Ising ring of seven spins with a uniform cavity mode

With Pauli matrices X, Y, Z, and no cut-off on the quanta, whose energy is the unit,
H = h + a†a + gV(a + a†), g = 0.2,
h = 0.5(X₁ + X₂ + X₃ + X₄ + X₅ + X₆ + X₇) − 0.25(Z₁Z₂ + Z₁Z₇ + Z₂Z₃ + Z₃Z₄ + Z₄Z₅ + Z₅Z₆ + Z₆Z₇),
V = Z₁ + Z₂ + Z₃ + Z₄ + Z₅ + Z₆ + Z₇.
Enclose the lowest energy E.

Bounds are rounded outwards (lower ones down, upper ones up). Gaps come from the printed numbers.

h has the lowest level −3.723. With |A|² = A†A, dropping |a + gV|² leaves h − 0.04V² ≥ −4.665, where
V² = 7 + 2(Z₁Z₂ + Z₁Z₃ + Z₁Z₄ + Z₁Z₅ + Z₁Z₆ + Z₁Z₇ + Z₂Z₃ + Z₂Z₄ + Z₂Z₅ + Z₂Z₆ + Z₂Z₇ + Z₃Z₄ + Z₃Z₅ + Z₃Z₆ + Z₃Z₇ + Z₄Z₅ + Z₄Z₆ + Z₄Z₇ + Z₅Z₆ + Z₅Z₇ + Z₆Z₇).
The bound ignores the commutators
C = [h, V] = −i(Y₁ + Y₂ + Y₃ + Y₄ + Y₅ + Y₆ + Y₇),
D = [V, C] = −2(X₁ + X₂ + X₃ + X₄ + X₅ + X₆ + X₇),
C†C = 7 + 2(Y₁Y₂ + Y₁Y₃ + Y₁Y₄ + Y₁Y₅ + Y₁Y₆ + Y₁Y₇ + Y₂Y₃ + Y₂Y₄ + Y₂Y₅ + Y₂Y₆ + Y₂Y₇ + Y₃Y₄ + Y₃Y₅ + Y₃Y₆ + Y₃Y₇ + Y₄Y₅ + Y₄Y₆ + Y₄Y₇ + Y₅Y₆ + Y₅Y₇ + Y₆Y₇).

Eigenstates have ⟨[H, Va]⟩ = ⟨(C − V)a − gV²⟩ = 0. Adding cg times this and its adjoint turns the square into |a + g(1 − c)V − gcC|², and leaves h − g²[(1 + c²)V² − c(1 − c)D + c²C†C]. Its lowest level, a lower bound on E for any c, is at least −4.657 at c = 0.03, −4.653 at 0.05, −4.651 at 0.1, −4.659 at 0.15 and −4.677 at 0.2 (near the best of eleven values tried, 70 ms in all). For c = 0.1 the operator is
h − 0.0404V² + 0.0036D − 0.0004C†C = −0.2856 + 0.4928(X₁ + X₂ + X₃ + X₄ + X₅ + X₆ + X₇) − 0.0008(Y₁Y₂ + Y₁Y₃ + Y₁Y₄ + Y₁Y₅ + Y₁Y₆ + Y₁Y₇ + Y₂Y₃ + Y₂Y₄ + Y₂Y₅ + Y₂Y₆ + Y₂Y₇ + Y₃Y₄ + Y₃Y₅ + Y₃Y₆ + Y₃Y₇ + Y₄Y₅ + Y₄Y₆ + Y₄Y₇ + Y₅Y₆ + Y₅Y₇ + Y₆Y₇) − 0.3308(Z₁Z₂ + Z₁Z₇ + Z₂Z₃ + Z₃Z₄ + Z₄Z₅ + Z₅Z₆ + Z₆Z₇) − 0.0808(Z₁Z₃ + Z₁Z₄ + Z₁Z₅ + Z₁Z₆ + Z₂Z₄ + Z₂Z₅ + Z₂Z₆ + Z₂Z₇ + Z₃Z₅ + Z₃Z₆ + Z₃Z₇ + Z₄Z₆ + Z₄Z₇ + Z₅Z₇).

The adiabatic bound works with the coordinate q = (a + a†)/2 instead. The zero-point energy of an oscillator of frequency κ gives a†a ≥ (1 − κ²)q² − (1 − κ)/2, and what is left can be minimized at each q. The lowest level of h + 0.4qV is concave in q, so it lies above its chords, and its slope is at most 2.8 in size. At q = 0, ±0.2, …, ±1.6 it is at least −3.724, −3.869, −4.193, −4.594, −5.034, −5.5, −5.982, −6.477, −6.981. With κ = 0.15 the worst piece is −3.012 − 2.475q + 0.9775q² − 0.425, at q ≈ 1.266, so E ≥ −5.004. A finer and wider grid gives −5.002 at κ = 0.15, and a coherent state at q = 1.25 gives E ≤ −4.541.

Ritz gives −4.090 with 1 quantum, −4.325 with 2, −4.532 with 4 and −4.57874 with 8. From below, E ≥ x if every 128×128 pivot Fₙ = h + n − x − (n + 1)g²VFₙ₊₁⁻¹V is positive, where a completed square shows Fₙ ≥ n/2 for large n. With that and Ritz at 21 quanta, E is in [−4.5790237, −4.5790236] (0.4 s). Relative to the shift from h's level (≈ 0.856) the gaps are 10% (square), 8.4% (commutator) and 49% (adiabatic).

uncertified means | h | V² | D | C†C
lowest level at c = 0 | −3.27 | 34.88 | 8.30 | 3.63
at c = 0.1 | −3.24 | 35.57 | 8.08 | 3.80
Ritz state, with ⟨a†a⟩ ≈ 1.4 | −3.10 | 37.60 | 7.23 | 5.97

As g varies, with the lower bounds on the left:
g | square | commutator (c) | adiabatic (κ) | E | coherent state
0.05 | −3.757 | −3.754 (0.2) | −3.789 (0.88) | [−3.746, −3.745] | −3.723
0.1 | −3.874 | −3.862 (0.2) | −3.989 (0.6) | [−3.830, −3.829] | −3.723
0.15 | −4.136 | −4.119 (0.15) | −4.368 (0.3) | [−4.050, −4.049] | −3.953
0.2 | −4.665 | −4.651 (0.1) | −5.002 (0.15) | [−4.580, −4.579] | −4.541
0.3 | −6.721 | −6.713 (0.05) | −7.143 (0.05) | [−6.671, −6.670] | −6.657
0.4 | −9.953 | −9.948 (0.03) | −10.404 (0.05) | [−9.916, −9.915] | −9.907